Two-sided bounds for a Dirac particle in the Pöschl–Teller well

In the continuum in three dimensions (ħ = c = 1, unit mass), the radial Dirac equations are G′ + κG/r = (1 + E − V)F and F′ − κF/r = (1 − E + V)G, with V = −2.4 sech²(0.25r). Bound the lowest level above −1 for κ = −3 (3d5/2), κ = 2 (3d3/2) and κ = −4 (4f7/2). Errors are relative to the binding energy 1 − E.

Bounds are rounded outwards (lower ones down, upper ones up). Errors come from the printed numbers.

Eliminating F shows that Q = ∫[(G′ + κG/r)²/(1 + E − V) + (1 − E + V)G²] dr vanishes on an eigenfunction. Its denominator is positive for E > −1, as V ≤ 0. Completing the square with any guess y(r) for −F/G gives Q ≥ ∫(1 + y²)(L − E)G² dr, where L = V + (1 − y² + y′ − 2κy/r)/(1 + y²). So E ≥ inf L. Since Q falls as E rises, any G with Q < 0 at a trial energy under 1 puts a level below it (Talman's minimax). Averages are taken in G². From a simple start, and with coefficients from convex optimization, each step adds the term that does best and can be rounded and proved in interval arithmetic, with near ties going to the shorter formula. A few of the others, picked by rank, are compared with it, using unrounded and uncertified optima. The tables give L at a few radii, the lower bound's error, and the time to round and prove it. Errors are measured from the middle of a validated node count's interval.

Take κ = −3 (3d5/2).
1. With y = 0.5, L = V + (0.75 + 3/r)/1.25 ≥ −0.111, tightest at r ≈ 2.3.
2. Adding r/(100 + r²) removes 91% of the error. That gain would be 95% as large with r e^(−r) and 28% with e^(−r). The constant drops out. With y = 21.7r/(100 + r²), y′ + 6y/r = 108.5(140 + r²)/(100 + r²)² and L ≥ 0.039, tightest at r ≈ 2.5.
3. Adding r/√(25 + r²) removes 80% of the error. That gain would be 79% as large with r/(25 + r²) and under 1% with e^(−5r). With y = 39.8r/(100 + r²) − 0.95r/√(25 + r²), y′ + 6y/r = 199(140 + r²)/(100 + r²)² − 0.95(175 + 6r²)/(25 + r²)^(3/2) and L ≥ 0.0506, tightest at r ≈ 2.4.
4. Adding r/(10 + r) removes 70% of the error. That gain would be 82% as large with r/√(100 + r²) and under 1% with e^(−10r). With y = 43.2r/(100 + r²) − 1.27r/√(25 + r²) + 0.3239r/(10 + r), y′ + 6y/r = 216(140 + r²)/(100 + r²)² − 1.27(175 + 6r²)/(25 + r²)^(3/2) + 0.6478(35 + 3r)/(10 + r)² and L ≥ 0.05261, tightest at r ≈ 2.3 and 8.8.
A node count gives 0.053491 < E < 0.053492.
step | L(1) | L(1.8) | L(2.5) | L(3.4) | L(5) | error | time
1 | 0.744 | −0.039 | −0.102 | 0.052 | 0.407 | 17% | 20 ms
2 | 0.089 | 0.052 | 0.040 | 0.057 | 0.121 | 1.5% | 60 ms
3 | 0.0547 | 0.0518 | 0.0507 | 0.0554 | 0.0749 | 0.31% | 0.3 s
4 | 0.05569 | 0.05284 | 0.05266 | 0.05400 | 0.05995 | 0.093% | 0.3 s
G = r³ e^(−1.4r) has ⟨V⟩ ≈ −1.65987 and ⟨1.4²/(1.075 − V)⟩ ≈ 0.73416, whose sum is below −0.925, so E ≤ 0.075 (2.3%). G = r³ e^(−1.95√(r² + 6.25)) has ⟨V⟩ ≈ −1.6574357 and ⟨(1.95r/√(6.25 + r²))²/(1.05369 − V)⟩ ≈ 0.7111152, whose sum is below −0.94631, so E ≤ 0.05369 (0.021%). The Schrödinger equation gives about 0.1852, rest mass included, which these bounds exclude even without the node count.

Take κ = 2 (3d3/2).
1. With y = −1.54/r + 0.3, y′ − 4y/r = 7.7/r² − 1.2/r and L ≥ −0.18, tightest at r ≈ 2.2.
2. Adding r/(100 + r²) removes 97% of the error. That gain would be 98% as large with r e^(−0.1r). With y = −1.4/r − 0.11 + 18.39r/(100 + r²), y′ − 4y/r = 7/r² + 0.44/r − 91.95(60 + r²)/(100 + r²)² and L ≥ −0.0533, tightest at r ≈ 1.6 and 2.9.
3. Adding r e^(−r) removes 86% of the error. That gain would be 95% as large with r/(25 + r²). With y = −1.406/r − 0.27 + 22.85r/(100 + r²) + 0.2837r e^(−r), y′ − 4y/r = 7.03/r² + 1.08/r − 114.25(60 + r²)/(100 + r²)² − 0.2837(3 + r)e^(−r) and L ≥ −0.05004, tightest at r ≈ 1.0, 1.9 and 3.4.
A node count gives −0.049521 < E < −0.049520.
step | L(0.8) | L(1.5) | L(2.3) | L(3.2) | L(5) | error | time
1 | 0.14 | −0.07 | −0.17 | −0.04 | 0.39 | 12% | 90 ms
2 | −0.0206 | −0.0531 | −0.0519 | −0.0525 | −0.0045 | 0.36% | 0.2 s
3 | −0.04852 | −0.04981 | −0.04985 | −0.04993 | −0.0391 | 0.049% | 0.4 s
G = r³ e^(−1.3r) has ⟨V⟩ ≈ −1.58042 and ⟨(5/r − 1.3)²/(0.974 − V)⟩ ≈ 0.55358, whose sum is below −1.026, so E ≤ −0.026 (2.2%). G = r³ e^(−1.94√(r² + 6.25)) has ⟨V⟩ ≈ −1.6536441 and ⟨(5/r − 1.94r/√(6.25 + r²))²/(0.95069 − V)⟩ ≈ 0.6043274, whose sum is below −1.04931, so E ≤ −0.04931 (0.020%).

Take κ = −4 (4f7/2).
1. With y = 0.5, L = V + (0.75 + 4/r)/1.25 ≥ 0.214, tightest at r ≈ 2.6.
2. Adding r/(100 + r²) removes 88% of the error. That gain would be 91% as large with r e^(−r). With y = 0.02 + 19.1r/(100 + r²), y′ + 8y/r = 0.16/r + 19.1(900 + 7r²)/(100 + r²)² and L ≥ 0.337, tightest at r ≈ 2.5.
3. Adding e^(−0.2r) removes 88% of the error. That gain would be 75% as large with 1/(10 + r). With y = −0.69 + 31.35r/(100 + r²) + 0.7015e^(−0.2r), y′ + 8y/r = −5.52/r + 31.35(900 + 7r²)/(100 + r²)² + 0.1403(40/r − 1)e^(−0.2r) and L ≥ 0.3523, tightest at r ≈ 2.8.
A node count gives 0.354412 < E < 0.354413.
step | L(1) | L(2.2) | L(2.9) | L(3.9) | L(6) | error | time
1 | 1.544 | 0.256 | 0.226 | 0.374 | 0.700 | 22% | 20 ms
2 | 0.441 | 0.341 | 0.341 | 0.369 | 0.410 | 2.7% | 80 ms
3 | 0.3543 | 0.3532 | 0.3524 | 0.3567 | 0.3662 | 0.33% | 0.4 s
G = r⁴ e^(−1.5r) has ⟨V⟩ ≈ −1.45107 and ⟨1.5²/(1.367 − V)⟩ ≈ 0.81706, whose sum is below −0.633, so E ≤ 0.367 (1.9%). G = r^(11/2) e^(−2.04r) has ⟨V⟩ ≈ −1.4708198 and ⟨(1.5/r − 2.04)²/(1.35473 − V)⟩ ≈ 0.8255481, whose sum is below −0.64527, so E ≤ 0.35473 (0.049%).

Without the node counts, the best bounds above put E(2) − E(−3) between −0.1038 and −0.1019, which fixes the sign of this spin–orbit splitting, and E(−4) − E(2) between 0.4016 and 0.4048.